Extending a lower bound as orbitals are added: 8 electrons in 8 orbitals of CuF(CN)₂

CuF(CN)₂, trigonal planar at the metal. It lies in the yz plane. Bond lengths in Å: C5–N6 1.17. We keep 8 electrons in 8 localized RHF/def2-SVP orbitals, and freeze the other 56. Filled in the mean field: 1 = σ(C5–N6), 2 = sp(N6), 3 = πx(C5–N6), 4 = π(C5–N6). Empty: 5 = πx*(C5–N6), 6 = π*(C5–N6), 7 = σ*(C5–N6), 8 = s(Cu).

Let a_p and b_p remove an up and a down electron from orbital p, and E_pq = a_p†a_q + b_p†b_q. Then H = Σ h_pq E_pq + ½ Σ (pq|rs) (E_pq E_rs − δ_qr E_ps) is defined by these rounded integrals, with h_pq = h_qp and (pq|rs) = (qp|rs) = (rs|pq). Any others are set to zero. That can drop small repulsion integrals. With that and the rounding, this H is only a model of the active space. Energies are in millihartree.
h11 = −5268, h22 = −4226, h33 = −3983, h44 = −3952, h55 = −3692, h66 = −3693, h77 = −3510, h88 = −1351, h12 = −71, h14 = 18, h16 = 14, h17 = 403, h18 = −33, h24 = −21, h26 = 9, h27 = 95, h28 = 86, h35 = 471, h46 = 464, h47 = −8, h48 = 21, h67 = −13, h68 = −10, h78 = −25
(11|11) = 854, (11|22) = 506, (11|33) = 594, (11|44) = 588, (11|55) = 579, (11|66) = 580, (11|77) = 755, (11|88) = 215, (22|22) = 762, (22|33) = 472, (22|44) = 465, (22|55) = 504, (22|66) = 505, (22|77) = 520, (22|88) = 157, (33|33) = 519, (33|44) = 474, (33|55) = 524, (33|66) = 486, (33|77) = 565, (33|88) = 210, (44|44) = 510, (44|55) = 482, (44|66) = 520, (44|77) = 559, (44|88) = 213, (55|55) = 556, (55|66) = 513, (55|77) = 579, (55|88) = 223, (66|66) = 557, (66|77) = 580, (66|88) = 223, (77|77) = 727, (77|88) = 224, (88|88) = 278
(12|12) = 17, (13|13) = 84, (14|14) = 83, (15|15) = 30, (16|16) = 30, (17|17) = 150, (23|23) = 38, (24|24) = 37, (25|25) = 58, (26|26) = 59, (27|27) = 31, (34|34) = 21, (35|35) = 155, (36|36) = 15, (37|37) = 35, (45|45) = 15, (46|46) = 152, (47|47) = 35, (56|56) = 22, (57|57) = 48, (67|67) = 48, (68|68) = 6
(11|12) = −41, (11|14) = −6, (11|17) = −57, (11|18) = 12, (11|27) = −46, (11|28) = −13, (11|35) = −44, (11|46) = −42, (11|78) = 20, (22|12) = 26, (22|17) = −113, (22|27) = 53, (22|28) = −23, (22|35) = −172, (22|46) = −170, (22|67) = 6, (22|78) = 8, (33|12) = −7, (33|17) = −30, (33|27) = −27, (33|28) = −10, (33|35) = −35, (33|46) = −31, (33|78) = 12, (44|12) = −8, (44|17) = −28, (44|27) = −27, (44|28) = −9, (44|35) = −29, (44|46) = −31, (44|78) = 12, (55|12) = −6, (55|17) = −28, (55|27) = −23, (55|28) = −11, (55|35) = −30, (55|46) = −27, (55|78) = 14, (66|17) = −29, (66|27) = −23, (66|28) = −11, (66|35) = −29, (66|46) = −30, (66|78) = 14, (77|12) = −31, (77|17) = −49, (77|18) = 7, (77|27) = −34, (77|28) = −13, (77|35) = −34, (77|46) = −33, (77|78) = 21, (88|12) = −10, (88|17) = 25, (88|27) = −15, (88|35) = 44, (88|46) = 43
(12|17) = −24, (12|35) = −31, (12|46) = −31, (13|15) = −8, (13|23) = 21, (13|25) = −40, (13|57) = 58, (14|16) = −8, (14|24) = 21, (14|26) = −39, (14|67) = 57, (15|23) = −20, (15|25) = 16, (15|37) = 31, (16|24) = −20, (16|26) = 16, (16|47) = 31, (17|27) = −25, (17|35) = 115, (17|46) = 114, (23|25) = −44, (23|37) = −15, (23|57) = 12, (24|26) = −44, (24|47) = −14, (24|67) = 12, (25|37) = 8, (25|57) = −26, (26|47) = 7, (26|67) = −26, (27|35) = −26, (27|46) = −26, (28|35) = 8, (28|46) = 8, (34|56) = 19, (35|46) = 124, (36|45) = 15

We have numbered the empty orbitals roughly in order of falling occupation, from a preliminary diagonalization of the whole active space. We begin with orbitals 1 to 5, dropping every term of H that has another, and then bring back the others one at a time. H, E₀, the operators and the sums over orbitals always refer to the orbitals kept so far.

E₀ is the lowest energy of this finite-basis H for 8 electrons with total spin 0. ⟨H⟩ is linear in the moments γ_pq = ⟨E_pq⟩ and Γ(pq|rs) = ⟨E_pq E_rs⟩ − δ_qr γ_ps, the spin-free one- and two-electron reduced density matrices (RDMs). As H is real, we can take the state to be real, with γ_pq = γ_qp and Γ(pq|rs) = Γ(rs|pq) = Γ(qp|sr). Minimizing ⟨H⟩ over all values of the moments that meet a chosen set of necessary conditions is a semidefinite program, and gives a lower bound (the variational 2-RDM method, or bootstrap).

Our operators are the excitations E_pq, the triplet excitations M_pq = √6 b_p†a_q, the singlet pairs S_pq = b_q a_p + b_p a_q, the triplet pairs T_pq = √6 a_q a_p, the hole pairs S† and T†, and c_p = √2 a_p and c†. The square roots only clear fractions. Averaging a state over all directions of its spin leaves γ and Γ unchanged, so we always do so, for trial states too. Then γ and Γ determine the averages of our operators' products. Normal ordering gives
⟨M_pq†M_rs⟩ = 3δ_pr γ_qs − Γ(qp|rs) − 2Γ(qs|rp)
⟨S_pq†S_rs⟩ = Γ(pr|qs) + Γ(ps|qr)
⟨T_pq†T_rs⟩ = Γ(pr|qs) − Γ(ps|qr)
For holes, add 2δ_pq w_rs + 2δ_rs w_pq − δ_ps w_rq − δ_rq w_ps to each Γ(pq|rs), where w = δ − γ.

The N-representability conditions that we impose are:
- Sum rules, two for the number of electrons and one for the total spin: Σ γ_pp = 8, Σ_r Γ(pq|rr) = 7γ_pq and Σ_r Γ(pr|rq) = −2γ_pq.
- Box bounds: 0 ≤ γ_pp ≤ 2, 0 ≤ Γ(pp|qq) ≤ 4, and any other γ is within ±1 and Γ within ±2.
- ⟨A†A⟩ ≥ 0 for each single operator A above.
- The square O†O has ⟨O†O⟩ ≥ 0 for every real combination O of the operators in a chosen basis, so that their moment matrix ⟨A†B⟩ is positive semidefinite. It has a block for each type of operator, and the constant 1 counts as type E. Complete blocks give the P (S, T), Q (S†, T†) and G (E, M) conditions. With only two holes, as at the start, Q alone would already be exact.

This H is small enough to diagonalize, so we do that first. To make a trial state, we take the main kets of the exact lowest state, and optimize and round their amplitudes. This trial state, which we don't normalize, gives an upper bound. In its kets, pq creates the singlet pair a_p†b_q† + a_q†b_p†, and pp creates a_p†b_p†.
ψ = 200|11 22 33 44⟩ − 37|11 22 44 55⟩ − 8|11 33 44 55⟩ − 3|11 22 33 55⟩ − |22 33 44 55⟩
Its energy is U ≈ −20408.223, and its correlation energy, counted from its first ket, is 31. The orbitals hold 2.00, 2.00, 1.93, 2.00 and 0.07 electrons. By the gap we mean U minus the lower bound, and by a gain or loss a rise or fall of the lower bound. We also solve with complete blocks beforehand, and use that bound and E₀ to judge our progress and decide when to stop.

We start with the operators that act only within orbitals {2, 3, 4, 5}:
Block E: all but E11, E12, E13, E14, E15, E21, E31, E41 and E51
Block M: all but M11, M12, M13, M14, M15, M21, M31, M41 and M51
Block S: all but S11, S12, S13, S14 and S15
Block S†: all but S11†, S12†, S13†, S14† and S15†
Block T: all but T12, T13, T14 and T15
Block T†: all but T12†, T13†, T14† and T15†
Block c: all but c1
Block c†: all but c1†
The bound is then −22461.

At each step we look for single operators or small groups that would rule out the current minimizer, and shortlist them, mainly by cheap estimates that use ψ. We try each candidate by solving again, and keep the one that raises the bound most per operator. Those that we show or work through are picked afterwards: the winner, and a sample that favours large gains and violations. Choices are made before rounding, and ties or very near ties are broken arbitrarily. Gains, losses and computed bounds follow from the rounded gaps, so a very small gain or loss shows as zero. Moments, matrix entries, weights and other diagnostics are each rounded from unrounded values, so they can disagree in the last digits, or show as zero when small. Numbers are computed in floating point unless they are called proved. Proved bounds are rounded outwards, and the windows between them come from the printed numbers, as do percentages. By the minimizer we mean the optimal moments, taken near their analytic centre if they aren't unique.

In tables, O combines the new operators, and perhaps some already in the basis, so that its square has a negative average at the minimizer.

Steps 1 to 7, showing only what we keep:
step | gap | add | O | ⟨O†O⟩ | in ψ | gain
1 | 2053 | E12 | E12 − E35 | −3.9 | 0.07 | 749
2 | 1304 | S11† | S11† + S44† | −8.0 | <0.01 | 460
3 | 844 | S12† | S12† + S44† | −7.9 | <0.01 | 450
4 | 394 | M12 | M12 + M55 | −8.0 | <0.01 | 282
5 | 112.2 | E13 | E13 − 0.6 E52 | −1.7 | 0.69 | 86.6
6 | 25.60 | S14† | S11† − S14† | −8.0 | <0.01 | 24.00
7 | 1.599 | E15 | E15 + E23 | −0.11 | 0.003 | 1.357

With 7 operators added, the gap is 0.242. We stop here, and accept this gap against the 0.086 that complete blocks would leave. We try removing each operator in turn, and drop 43 that add little. We keep these, with a gap of 0.248:
Block E: all but E11, E14, E21, E22, E24, E31, E34, E41, E42, E51, E54 and E55
Block M: M12, M22, M33, M35, M42, M44, M53, M55
Block S†: all but S13† and S15†
Block T†: T23†, T25†

The sum-of-squares certificate for the conditions that we chose, rounded to rational numbers and verified in exact arithmetic, proves E₀ ≥ −20408.471.

With the trial state, we have proved −20408.471 ≤ E₀ ≤ −20408.222, a window of 0.249, or 0.80% of ψ's correlation energy. Our earlier diagonalization gave E₀ ≈ −20408.309, so the lower bound is off by 0.162 and the upper by 0.087.

Now bring back orbital 6, π*(C5–N6). That can lower E₀, so the last lower bound need not hold.

As before, we first diagonalize H, solve with complete blocks, and make a trial state:
ψ = 100|11 22 33 44⟩ − 14|11 22 33 66⟩ − 14|11 22 44 55⟩ − 6|11 22 35 46⟩ + 5|11 22 55 66⟩ − 4|11 33 44 55⟩ − 4|11 33 44 66⟩ + 3|11 22 34 56⟩ − 2|11 22 33 55⟩ − 2|11 22 44 66⟩ − |11 26 33 44⟩ + |11 33 46 55⟩ + |11 35 44 66⟩ − |16 22 33 44⟩
Its energy is U ≈ −20462.977, and its correlation energy, counted from its first ket, is 86. The orbitals hold 2.00, 1.99, 1.93, 1.93, 0.07 and 0.07 electrons, each rounded separately.

With the basis that we have, the bound is −24593.

No operator in the basis acts on the new orbital yet. So for as long as box bounds account for over 30% of the gap, we try whole classes of operators that do, and keep the class that gains most per operator if it closes at least a fifth of the gap. The gap is 4130.
The off-diagonal moments that lower the minimizer's energy most, relative to ψ, are γ46 = −1 (0.00 in ψ; coefficient 928 in ⟨H⟩, counting every term with this moment), Γ(22|46) = 2 (0.00 in ψ; coefficient −340 in ⟨H⟩) and Γ(35|64) = −2 (0.08 in ψ; coefficient 248 in ⟨H⟩).
add | gain
E16, E26, E36, E46, E56 | 1411
E16, E26, E36, E46, E56, E61, E62, E63, E64, E65, E66 | 2512
E61, E62, E63, E64, E65 | 928
M16, M26, M36, M46, M56 | 1297
M16, M26, M36, M46, M56, M61, M62, M63, M64, M65, M66 | 2442
M61, M62, M63, M64, M65 | 852
S16, S26, S36, S46, S56, S66 | 154
S16†, S26†, S36†, S46†, S56†, S66† | 2594
T16, T26, T36, T46, T56 | 59
T16†, T26†, T36†, T46†, T56† | 19
We keep S16†, S26†, S36†, S46†, S56† and S66†.

The dual solution is a certificate: it writes ⟨H⟩ as the bound plus nonnegative terms, such as weighted squares. A term's slack is its value in ψ, so the slacks add up to the gap and show where the bound, or ψ, falls short. In a tight certificate, an operator's square can therefore have a large weight only if the operator nearly annihilates ψ. A certificate's split into squares isn't unique, so squares that we quote in different places can come from different splits.

The gap is 1536.
Slack in each block or other part of the certificate, leaving out any that rounds to zero: box bounds 1419, single operators 8, E 6, M 5, S† 98.
Terms with most slack, taking at most one from each block: 210(2 + Γ(35|64)) has 436; 218(2 + Γ(35|46)) has 372; 184(2 + Γ(24|62)) has 368.
Off the diagonal, the energy is lowered most by Γ(22|46) = 1.70 (0.00 in ψ; coefficient −340 in ⟨H⟩), Γ(35|64) = −2 (0.08 in ψ; coefficient 248 in ⟨H⟩) and Γ(35|46) = −2 (−0.29 in ψ; coefficient 248 in ⟨H⟩).
add | gain
E16, E26, E36, E46, E56 | 869
E16, E26, E36, E46, E56, E61, E62, E63, E64, E65, E66 | 1075
E61, E62, E63, E64, E65 | 838
M16, M26, M36, M46, M56 | 487
M16, M26, M36, M46, M56, M61, M62, M63, M64, M65, M66 | 600
M61, M62, M63, M64, M65 | 224
S16, S26, S36, S46, S56, S66 | 40
T16, T26, T36, T46, T56 | 14
T16†, T26†, T36†, T46†, T56† | 7
We keep E16, E26, E36, E46 and E56.

The gap is 667.
Off the diagonal, the energy is lowered most by Γ(22|46) = 1.74 (0.00 in ψ; coefficient −340 in ⟨H⟩), γ46 = −0.27 (0.00 in ψ; coefficient 928 in ⟨H⟩) and Γ(14|26) = 2 (0.00 in ψ; coefficient −78 in ⟨H⟩).
add | gain
E61, E62, E63, E64, E65 | 182
E61, E62, E63, E64, E65, E66 | 206
M16, M26, M36, M46, M56 | 263
M16, M26, M36, M46, M56, M61, M62, M63, M64, M65, M66 | 398
M61, M62, M63, M64, M65 | 172
S16, S26, S36, S46, S56, S66 | 4
T16, T26, T36, T46, T56 | 0
T16†, T26†, T36†, T46†, T56† | 1
We keep M16, M26, M36, M46 and M56.

The gap is 404.
Terms with most slack: 71(2 − Γ(22|46)) has 143; the square of S44† + 0.79 S66† − 0.55 S46† + 0.16 S11† + … with weight 43 has 72.
add | gain
E61, E62, E63, E64, E65 | 176
E61, E62, E63, E64, E65, E66 | 205
M61, M62, M63, M64, M65 | 103
M61, M62, M63, M64, M65, M66 | 135
S16, S26, S36, S46, S56, S66 | 4
T16, T26, T36, T46, T56 | 0
T16†, T26†, T36†, T46†, T56† | 1
We keep E61, E62, E63, E64 and E65.

We try the classes once more, but the one that gains most per operator would close less than a fifth of the gap, so we leave it out.

Steps 1 to 3, showing only what we keep:
step | gap | add | O | ⟨O†O⟩ | in ψ | gain
1 | 227.8 | E22 | E46 − 0.9 E22 + 0.6 E44 | −3.6 | 0.53 | 208.5
2 | 19.31 | E21 | E21 − 0.8 E35 | −0.18 | 0.060 | 5.63
3 | 13.68 | E66 | E35 − 0.9 E46 + 0.9 E66 − 0.5 E22 + 0.5 E44 | −0.075 | 0.041 | 2.87

Step 4. The gap is 10.81. We try 30 candidates, and show 8.
Slack by part: single operators 0.1, E 4.3, M 1.1, S† 5.3.
Terms with most slack: the square of S45† − 0.8 S36† + 0.15 S34† + 0.06 S25† + … with weight 42 has 1.6; the square of E35 + 0.99 E46 − 0.37 E22 + 0.68 + … with weight 175 has 1.6.
add | O | ⟨O†O⟩ | in ψ | gain
E31 | E25 − 0.3 E31 + 0.05 E52 | −0.0089 | 0.0068 | 0.21
E42 | E16 + 0.6 E42 | −0.057 | 0.024 | 1.42
M24 | M16 + 0.5 M24 + 0.3 M42 | −0.0060 | 0.012 | 0.31
M34 | M56 + 0.9 M34 | −0.023 | 0.081 | 0.19
M64 | M46 + 0.8 M35 − 0.2 M53 − 0.2 M64 | −0.094 | 0.029 | 1.22
T35, T46 | T46 + 0.9 T35 | −0.045 | 0.020 | 0.37
T12†, T46† | T12† − T46† | −0.26 | 0.007 | 1.54
T35†, T46† | T35† + T46† | −0.093 | 0.0011 | 0.83
We keep E42, which moves an electron from sp(N6) to π(C5–N6). Since E42 puts an electron into the nearly full π(C5–N6), it nearly annihilates ψ, and its square averages to only 0.066 there. The new certificate has E42 in the square of E16 − 0.17 E12 + 0.12 E42 + 0.08 E46 − 0.19 + …, with weight 157, and its cross terms with E42 supply 3.0 of the coefficient 18 of γ26 in ⟨H⟩.

Step 5. The gap is 9.39. We try 29 candidates, and show 10.
(a) The minimizer has Γ(36|45) = −0.02 (0.06 in ψ; coefficient 30 in ⟨H⟩) and Γ(46|46) = −0.32 (−0.27 in ψ; coefficient 152 in ⟨H⟩). For A = M46, B = M35, C = M53 and D = M64,
⟨A†A⟩ = 3γ66 − 2Γ(44|66) − Γ(46|64) = 0.155
⟨A†B⟩ = −2Γ(34|65) − Γ(35|64) = 0.066, ⟨B†B⟩ = 3γ55 − 2Γ(33|55) − Γ(35|53) = 0.15
⟨A†C⟩ = −Γ(35|46) − 2Γ(36|45) = 0.34, ⟨B†C⟩ = −3Γ(35|35) = 0.92, ⟨C†C⟩ = 3γ33 − 2Γ(33|55) − Γ(35|53) = 5.69
⟨A†D⟩ = −3Γ(46|46) = 0.97, ⟨B†D⟩ = −Γ(35|46) − 2Γ(36|45) = 0.34, ⟨C†D⟩ = −2Γ(34|65) − Γ(35|64) = 0.07, ⟨D†D⟩ = 3γ44 − 2Γ(44|66) − Γ(46|64) = 5.69
So O = A + 0.9B − 0.2C − 0.2D has ⟨O†O⟩ = −0.12, against 0.020 in ψ.
Adding M64 gains 1.35.
(b) The minimizer has Γ(34|56) = −0.033 (−0.009 in ψ; coefficient 38 in ⟨H⟩) and γ55 = 0.082 (0.069 in ψ). For A = T35†, B = T46† and C = T12†,
⟨A†A⟩ = 6 − 3γ33 − 3γ55 + Γ(33|55) − Γ(35|53) = 0
⟨A†B⟩ = Γ(34|56) − Γ(36|54) = −0.033, ⟨B†B⟩ = 6 − 3γ44 − 3γ66 + Γ(44|66) − Γ(46|64) = 0.00
⟨A†C⟩ = Γ(13|25) − Γ(15|23) = 0.021, ⟨B†C⟩ = Γ(14|26) − Γ(16|24) = 0.02, ⟨C†C⟩ = 6 − 3γ11 − 3γ22 + Γ(11|22) − Γ(12|21) = 0
So O = A + 0.9B − 0.8C has ⟨O†O⟩ = −0.12, against 0.001 in ψ.
Adding T12†, T35† and T46† gains 0.73, though none of them helps alone.
Gains from other candidates: E24 → 0.15; E34 → 0.29; E41 → 0.04; E54 → 0.07; S22, S44 and S66 → 0.11; S13† → 0.01; T12† and T35† → 0.16; T12† and T46† → 0.20.
We keep M64, which moves an electron from π(C5–N6) to π*(C5–N6) and flips its spin. To see why M46 and M64 go together, note that M46|11 22 33 66⟩ = −M64|11 22 33 44⟩. These kets have amplitudes −14 and 100 in ψ, so they cancel in M46 − 0.14 M64. Its square averages to 0.011 in ψ, against 0.13 for M46 alone. The new certificate has M64 in the square of M46 + 0.92 M35 + 0.74 M22 − 0.18 M64 + …, with weight 22, and its cross terms with M64 supply 24 of the coefficient 152 of Γ(46|46) in ⟨H⟩.

Steps 6 and 7, showing only what we keep:
step | gap | add | O | ⟨O†O⟩ | in ψ | gain
6 | 8.04 | E54 | E45 + 0.1 E54 − 0.04 E63 | −0.0085 | 0.016 | 0.60
7 | 7.44 | E34 | E34 + E56 + 0.7 E45 | −0.015 | 0.011 | 0.38

With 28 operators added, the gap is 7.06. We stop here, and accept this gap against the 4.13 that complete blocks would leave. We try removing each operator in turn, and drop 11 that add little. We keep these, with a gap of 7.21:
Block E: all but E11, E14, E24, E31, E41, E51, E55 and E62
Block M: M12, M22, M26, M33, M35, M42, M46, M53, M55, M64
Block S†: all but S13†, S15†, S23†, S25†, S36† and S45†

The sum-of-squares certificate for the conditions that we chose, rounded to rational numbers and verified in exact arithmetic, proves E₀ ≥ −20470.19.

With the trial state, we have proved −20470.19 ≤ E₀ ≤ −20462.97, a window of 7.22, or 8.4% of ψ's correlation energy. Our earlier diagonalization gave E₀ ≈ −20463.74, so the lower bound is off by 6.45 and the upper by 0.77.

Now bring back orbital 7, σ*(C5–N6).

As before, we first diagonalize H, solve with complete blocks, and make a trial state:
ψ = 200|11 22 33 44⟩ − 27|11 22 44 55⟩ − 26|11 22 33 66⟩ − 10|11 22 35 46⟩ + 8|11 22 55 66⟩ − 8|11 33 44 55⟩ − 8|11 33 44 66⟩ − 8|22 33 44 77⟩ + 7|11 22 34 56⟩ + 4|13 22 44 57⟩ + 4|14 22 33 67⟩ − 4|17 22 33 46⟩ − 4|17 22 35 44⟩ − 3|11 22 33 77⟩ − 3|11 22 44 77⟩ − 2|11 26 33 44⟩ + 2|11 27 33 46⟩ + 2|11 27 35 44⟩ − 2|11 33 44 77⟩ + 2|11 33 46 55⟩ − 2|12 33 44 77⟩ − 2|16 22 33 44⟩ + 2|17 22 35 66⟩ + 2|17 22 46 55⟩ − 2|22 33 44 55⟩ − 2|22 33 44 66⟩ + 2|22 33 66 77⟩ + 2|22 44 55 77⟩ − |11 27 46 55⟩ + |22 35 46 77⟩
Its energy is U ≈ −20494.809, and its correlation energy, counted from its first ket, is 118. The orbitals hold 1.99, 1.99, 1.94, 1.94, 0.07, 0.06 and 0.02 electrons, each rounded separately.

With the basis that we have, the bound is −27182.

The gap is 6687.
Slack by part: box bounds 6648, single operators 15, E 14, M 5, S† 5.
Off the diagonal, the energy is lowered most by γ17 = −1 (0.00 in ψ; coefficient 806 in ⟨H⟩), Γ(17|53) = −2 (0.04 in ψ; coefficient 230 in ⟨H⟩), Γ(17|64) = −2 (0.04 in ψ; coefficient 228 in ⟨H⟩) and Γ(17|22) = 2 (0.00 in ψ; coefficient −226 in ⟨H⟩).
add | gain
E17, E27, E37, E47, E57, E67 | 4577
E17, E27, E37, E47, E57, E67, E71, E72, E73, E74, E75, E76, E77 | 5953
E71, E72, E73, E74, E75, E76 | 3745
M17, M27, M37, M47, M57, M67 | 2087
M17, M27, M37, M47, M57, M67, M71, M72, M73, M74, M75, M76, M77 | 3451
M71, M72, M73, M74, M75, M76 | 1421
S17, S27, S37, S47, S57, S67, S77 | 114
S17†, S27†, S37†, S47†, S57†, S67†, S77† | 3167
T17, T27, T37, T47, T57, T67 | 44
T17†, T27†, T37†, T47†, T57†, T67† | 15
We keep E17, E27, E37, E47, E57 and E67.

The gap is 2110.
Slack by part: box bounds 2025, single operators 8, E 66, M 3, S† 8.
Terms with most slack: 150(2 + Γ(17|17)) has 288; 116(2 + Γ(13|57)) has 228; 114(2 + Γ(14|76)) has 228.
Off the diagonal, the energy is lowered most by Γ(17|17) = −2 (−0.08 in ψ; coefficient 150 in ⟨H⟩), Γ(13|57) = −2 (−0.03 in ψ; coefficient 116 in ⟨H⟩), Γ(11|17) = 2 (0.00 in ψ; coefficient −114 in ⟨H⟩) and Γ(14|76) = −2 (0.00 in ψ; coefficient 114 in ⟨H⟩).
add | gain
E71, E72, E73, E74, E75, E76 | 1327
E71, E72, E73, E74, E75, E76, E77 | 1376
M17, M27, M37, M47, M57, M67 | 840
M17, M27, M37, M47, M57, M67, M71, M72, M73, M74, M75, M76, M77 | 1675
M71, M72, M73, M74, M75, M76 | 323
S17, S27, S37, S47, S57, S67, S77 | 107
S17†, S27†, S37†, S47†, S57†, S67†, S77† | 1557
T17, T27, T37, T47, T57, T67 | 41
T17†, T27†, T37†, T47†, T57†, T67† | 19
We keep S17†, S27†, S37†, S47†, S57†, S67† and S77†.

The gap is 553.
Slack by part: box bounds 353, single operators 9, E 46, M 3, S† 142.
Terms with most slack: 116(2 + Γ(13|57)) has 228; 62(2 + Γ(15|37)) has 124.
Off the diagonal, the energy is lowered most by Γ(13|57) = −2 (−0.03 in ψ; coefficient 116 in ⟨H⟩), Γ(15|37) = −2 (0.01 in ψ; coefficient 62 in ⟨H⟩), Γ(57|57) = −1.39 (0.01 in ψ; coefficient 48 in ⟨H⟩) and Γ(67|67) = −1.31 (0.01 in ψ; coefficient 48 in ⟨H⟩).
add | gain
E71, E72, E73, E74, E75, E76 | 481
E71, E72, E73, E74, E75, E76, E77 | 500
M17, M27, M37, M47, M57, M67 | 353
M17, M27, M37, M47, M57, M67, M71, M72, M73, M74, M75, M76, M77 | 471
M71, M72, M73, M74, M75, M76 | 103
S17, S27, S37, S47, S57, S67, S77 | 9
T17, T27, T37, T47, T57, T67 | 11
T17†, T27†, T37†, T47†, T57†, T67† | 4
We keep E71, E72, E73, E74, E75 and E76.

Step 1. The gap is 71.5. We try 29 candidates, and show 8.
Terms with most slack: the square of E17 + 0.75 E35 + 0.61 E46 + 0.78 + … with weight 223 has 14; the square of S11† − 0.92 S17† + 0.75 S22† − 0.65 S46† + … with weight 51 has 7.
(a) The minimizer has Γ(35|77) = −0.44 (0.00 in ψ; coefficient −68 in ⟨H⟩) and Γ(15|37) = −0.26 (0.01 in ψ; coefficient 62 in ⟨H⟩). For A = S13†, B = S37† and C = S57†,
⟨A†A⟩ = 2 − γ11 − γ33 + Γ(11|33) + Γ(13|31) = 0
⟨A†B⟩ = −γ17 + Γ(13|37) + Γ(17|33) = −0.12, ⟨B†B⟩ = 2 − γ33 − γ77 + Γ(33|77) + Γ(37|73) = 0.09
⟨A†C⟩ = Γ(15|37) + Γ(17|35) = −0.55, ⟨B†C⟩ = −γ35 + Γ(35|77) + Γ(37|75) = −0.42, ⟨C†C⟩ = 2 − γ55 − γ77 + Γ(55|77) + Γ(57|75) = 1.89
So O = A + 0.7B + 0.4C has ⟨O†O⟩ = −0.50, against 0.25 in ψ.
Adding S13† gains 18.9.
(b) The minimizer has Γ(33|44) = 3.69 (3.78 in ψ) and Γ(22|33) = 3.79 (3.86 in ψ). For A = S34†, B = S23† and C = S56†,
⟨A†A⟩ = 2 − γ33 − γ44 + Γ(33|44) + Γ(34|43) = 0.055
⟨A†B⟩ = −γ24 + Γ(23|34) + Γ(24|33) = −0.020, ⟨B†B⟩ = 2 − γ22 − γ33 + Γ(22|33) + Γ(23|32) = 0.012
⟨A†C⟩ = Γ(35|46) + Γ(36|45) = −0.326, ⟨B†C⟩ = Γ(25|36) + Γ(26|35) = −0.001, ⟨C†C⟩ = 2 − γ55 − γ66 + Γ(55|66) + Γ(56|65) = 1.94
So O = A + 0.8B + 0.2C has ⟨O†O⟩ = −0.022, against 0.013 in ψ.
Adding S23† gains 0.1.
Gains from other candidates: E11 → 10.1; E31 → 3.5; E77 → 18.2; M17 → 15.8; M37 and M57 → 8.2; M77 → 7.9.
We keep S13†, which puts a singlet pair into σ(C5–N6) and πx(C5–N6). Note that S13†|13 22 44 57⟩ = −2 S57†|11 22 33 44⟩ and S13†|17 22 35 44⟩ = S57†|11 22 33 44⟩. In ψ, |13 22 44 57⟩, |17 22 35 44⟩ and |11 22 33 44⟩ have amplitudes 4, −4 and 200, so they cancel in S13† + 0.06 S57†. Its square averages to 0.00029 in ψ, against 0.0075 for S13† alone. The new certificate has S13† in the square of S13† + 0.15 S57† + 0.12 S37† + …, with weight 182, and its cross terms with S13† supply 53 of the coefficient 62 of Γ(15|37) in ⟨H⟩.

Step 2. The gap is 52.6. We try 29 candidates, and show 9.
Slack by part: single operators 6, E 23, M 1, S† 23.
Terms with most slack: the square of E17 + 0.9 E35 + 0.82 E46 + 1.04 + … with weight 163 has 8; the square of S13† + 0.68 S37† + 0.27 S57† + … with weight 62 has 7.
Off the diagonal, the energy is lowered most by Γ(11|35) = 0.40 (0.00 in ψ; coefficient −88 in ⟨H⟩), γ35 = −0.028 (0.000 in ψ; coefficient 942 in ⟨H⟩) and Γ(35|46) = −0.36 (−0.27 in ψ; coefficient 248 in ⟨H⟩).
add | O | ⟨O†O⟩ | in ψ | gain
E14 | E14 + 0.7 E67 + 0.6 E76 | −0.18 | 0.012 | 10.4
E31 | E57 − 0.7 E37 + 0.6 E31 | −0.054 | 0.0045 | 4.0
E77 | E77 + 0.9 E35 | −0.70 | 0.085 | 12.7
M11 | M11 + 0.9 M35 | −0.67 | 0.13 | 6.8
M13, M15 | M13 + M15 | −1.7 | 0.04 | 6.2
M44 | M22 + M35 − 0.9 M44 + 0.4 M55 − 0.1 M53 | −0.046 | 0.087 | 0.4
M77 | M77 − 0.9 M35 | −0.60 | 0.13 | 6.8
S37, S57 | S37 + S57 | −0.86 | 0.017 | 6.2
S15† | S13† − S15† | −0.91 | 0.016 | 7.4
We keep E77, which counts the electrons in σ*(C5–N6).

Steps 3 to 9, showing only what we keep:
step | gap | add | O | ⟨O†O⟩ | in ψ | gain
3 | 39.9 | E41 | E67 + 0.7 E41 | −0.072 | 0.0058 | 7.5
4 | 32.4 | E11 | E77 + 0.84 E11 − 0.7 E66 − 0.6 E44 − 0.26 E33 | −0.026 | 0.017 | 2.8
5 | 29.58 | E31 | E57 + 0.5 E31 | −0.028 | 0.0026 | 2.81
6 | 26.77 | M17, M71 | M17 + 0.8 M35 − 0.2 M53 − 0.1 M71 | −0.14 | 0.056 | 5.84
7 | 20.93 | E14 | E14 + 0.5 E67 + 0.3 E76 | −0.024 | 0.0063 | 2.11
8 | 18.82 | E62 | E47 + 0.1 E62 + 0.1 E74 | −0.015 | 0.030 | 1.70
9 | 17.12 | M21 | M12 + 0.9 M21 + 0.9 M22 | −0.030 | 0.035 | 0.71

With 29 operators added, the gap is 16.41. We stop here, and accept this gap against the 9.34 that complete blocks would leave. We try removing each operator in turn, and drop M33, M42, M55 and S37†, which add little. The gap is then 16.60.

The sum-of-squares certificate for the conditions that we chose, rounded to rational numbers and verified in exact arithmetic, proves E₀ ≥ −20511.41.

With the trial state, we have proved −20511.41 ≤ E₀ ≤ −20494.80, a window of 16.61, or 14% of ψ's correlation energy. Our earlier diagonalization gave E₀ ≈ −20497.11, so the lower bound is off by 14.30 and the upper by 2.31.

Now bring back orbital 8, s(Cu).

As before, we first diagonalize H, solve with complete blocks, and make a trial state:
ψ = 100|11 22 33 44⟩ − 14|11 22 44 55⟩ − 13|11 22 33 66⟩ − 5|11 22 35 46⟩ + 4|11 22 55 66⟩ − 4|11 33 44 55⟩ − 4|11 33 44 66⟩ − 4|22 33 44 77⟩ − 3|11 22 33 48⟩ + 3|11 22 34 56⟩ + 2|13 22 44 57⟩ + 2|14 22 33 67⟩ − 2|17 22 33 46⟩ − 2|17 22 35 44⟩ + 2|18 22 33 44⟩ + |11 22 33 47⟩ − |11 22 33 77⟩ − |11 22 44 77⟩ − |11 26 33 44⟩ + |11 27 33 46⟩ + |11 27 35 44⟩ − |11 33 44 77⟩ − |12 33 44 77⟩ − |16 22 33 44⟩ + |17 22 35 66⟩ + |17 22 46 55⟩ − |22 33 44 66⟩ + |22 33 66 77⟩ + |22 44 55 77⟩
Its energy is U ≈ −20495.596, and its correlation energy, counted from its first ket, is 119. The orbitals hold 1.99, 1.99, 1.94, 1.94, 0.07, 0.06, 0.01 and 0.00 electrons.

With the basis that we have, the bound is −21877.

The gap is 1381.
Terms with most slack: 140(2 + Γ(46|88)) has 280; 106(2 + Γ(17|88)) has 212.
Off the diagonal, the energy is lowered most by Γ(22|35) = 0.81 (0.00 in ψ; coefficient −344 in ⟨H⟩), Γ(46|88) = −2 (0.00 in ψ; coefficient 86 in ⟨H⟩) and γ46 = −0.18 (0.00 in ψ; coefficient 928 in ⟨H⟩).
add | gain
E18, E28, E38, E48, E58, E68, E78 | 746
E18, E28, E38, E48, E58, E68, E78, E81, E82, E83, E84, E85, E86, E87, E88 | 1360
E81, E82, E83, E84, E85, E86, E87 | 519
M18, M28, M38, M48, M58, M68, M78 | 706
M18, M28, M38, M48, M58, M68, M78, M81, M82, M83, M84, M85, M86, M87, M88 | 1068
M81, M82, M83, M84, M85, M86, M87 | 385
S18, S28, S38, S48, S58, S68, S78, S88 | 708
S18†, S28†, S38†, S48†, S58†, S68†, S78†, S88† | 622
T18, T28, T38, T48, T58, T68, T78 | 483
T18†, T28†, T38†, T48†, T58†, T68†, T78† | 78
We keep E18, E28, E38, E48, E58, E68 and E78.

The gap is 635.
Terms with most slack: 97(2 + Γ(46|88)) has 194; 61(2 + Γ(17|88)) has 122; 45(2 − Γ(17|55)) has 90.
Off the diagonal, the energy is lowered most by Γ(46|88) = −2 (0.00 in ψ; coefficient 86 in ⟨H⟩), Γ(17|55) = 2 (0.00 in ψ; coefficient −56 in ⟨H⟩), Γ(46|55) = 2 (0.00 in ψ; coefficient −54 in ⟨H⟩) and Γ(17|88) = −2 (0.00 in ψ; coefficient 50 in ⟨H⟩).
add | gain
E81, E82, E83, E84, E85, E86, E87 | 57
E81, E82, E83, E84, E85, E86, E87, E88 | 614
M18, M28, M38, M48, M58, M68, M78 | 548
M18, M28, M38, M48, M58, M68, M78, M81, M82, M83, M84, M85, M86, M87, M88 | 602
M81, M82, M83, M84, M85, M86, M87 | 312
S18, S28, S38, S48, S58, S68, S78, S88 | 582
S18†, S28†, S38†, S48†, S58†, S68†, S78†, S88† | 438
T18, T28, T38, T48, T58, T68, T78 | 469
T18†, T28†, T38†, T48†, T58†, T68†, T78† | 95
We keep M18, M28, M38, M48, M58, M68 and M78.

The gap is 87.1.
Slack by part: box bounds 28, single operators 7, E 40, M 4, S† 8.
Terms with most slack: 7.8(2 + Γ(28|88)) has 16; the square of E28 − 0.68 E78 + 0.63 E27 − 0.59 E18 + … with weight 29 has 13.
Off the diagonal, the energy is lowered most by γ28 = −0.33 (0.00 in ψ; coefficient 172 in ⟨H⟩), Γ(28|55) = 1.98 (0.00 in ψ; coefficient −22 in ⟨H⟩) and Γ(22|35) = 0.07 (0.00 in ψ; coefficient −344 in ⟨H⟩).
add | gain
E81, E82, E83, E84, E85, E86, E87 | 56.9
E81, E82, E83, E84, E85, E86, E87, E88 | 66.8
M81, M82, M83, M84, M85, M86, M87 | 23.8
M81, M82, M83, M84, M85, M86, M87, M88 | 54.1
S18, S28, S38, S48, S58, S68, S78, S88 | 41.7
S18†, S28†, S38†, S48†, S58†, S68†, S78†, S88† | 36.1
T18, T28, T38, T48, T58, T68, T78 | 2.7
T18†, T28†, T38†, T48†, T58†, T68†, T78† | 0.5
We keep E81, E82, E83, E84, E85, E86, E87 and E88.

With 22 operators added, the gap is 20.34. We stop here, and accept this gap against the 11.37 that complete blocks would leave. We try removing each operator in turn, and drop 9 that add little. We keep these, with a gap of 21.42:
Block E: all but E24, E51, E55 and E85
Block M: M12, M17, M21, M22, M35, M46, M53, M64, M71
Block S†: all but S15†, S18†, S23†, S25†, S28†, S36†, S37†, S38†, S45†, S48†, S58†, S68†, S78† and S88†

The sum-of-squares certificate for the conditions that we chose, rounded to rational numbers and verified in exact arithmetic, proves E₀ ≥ −20517.03. These are some of its main squares:
weight | operator | slack
486 | E17 + 0.31 E46 + 0.29 E35 + 0.39 + … | 1.7
217 | E77 + 0.88 E11 − 0.4 E12 − 2.09 + … | 0.6
162 | E35 + 0.49 E46 − 0.35 E22 + 0.59 + … | 2.1
145 | S22† + 0.57 S12† + 0.25 S27† + 0.21 S11† + … | 2.7
105 | M17 + 0.46 M46 + 0.36 M35 + 0.22 M22 + … | 0.4
Since E17 puts an electron into the nearly full σ(C5–N6), it nearly annihilates ψ, and its square averages to only 0.018 there.

With the trial state, we have proved −20517.03 ≤ E₀ ≤ −20495.59, a window of 21.44, or 18% of ψ's correlation energy. Our earlier diagonalization gave E₀ ≈ −20499.63, so the lower bound is off by 17.40 and the upper by 4.04.

Here is a summary, with the gaps that complete blocks would leave, alone and with the T1 and T2 conditions (⟨O†O + OO†⟩ ≥ 0 for every cubic O):
orbitals | operators kept | gap | with P, Q and G | with T1 and T2 too
5 | 37 | 0.248 | 0.086 | 0.086
6 | 54 | 7.21 | 4.13 | 1.589
7 | 79 | 16.60 | 9.34 | 3.15
8 | 92 | 21.42 | 11.37 | 4.88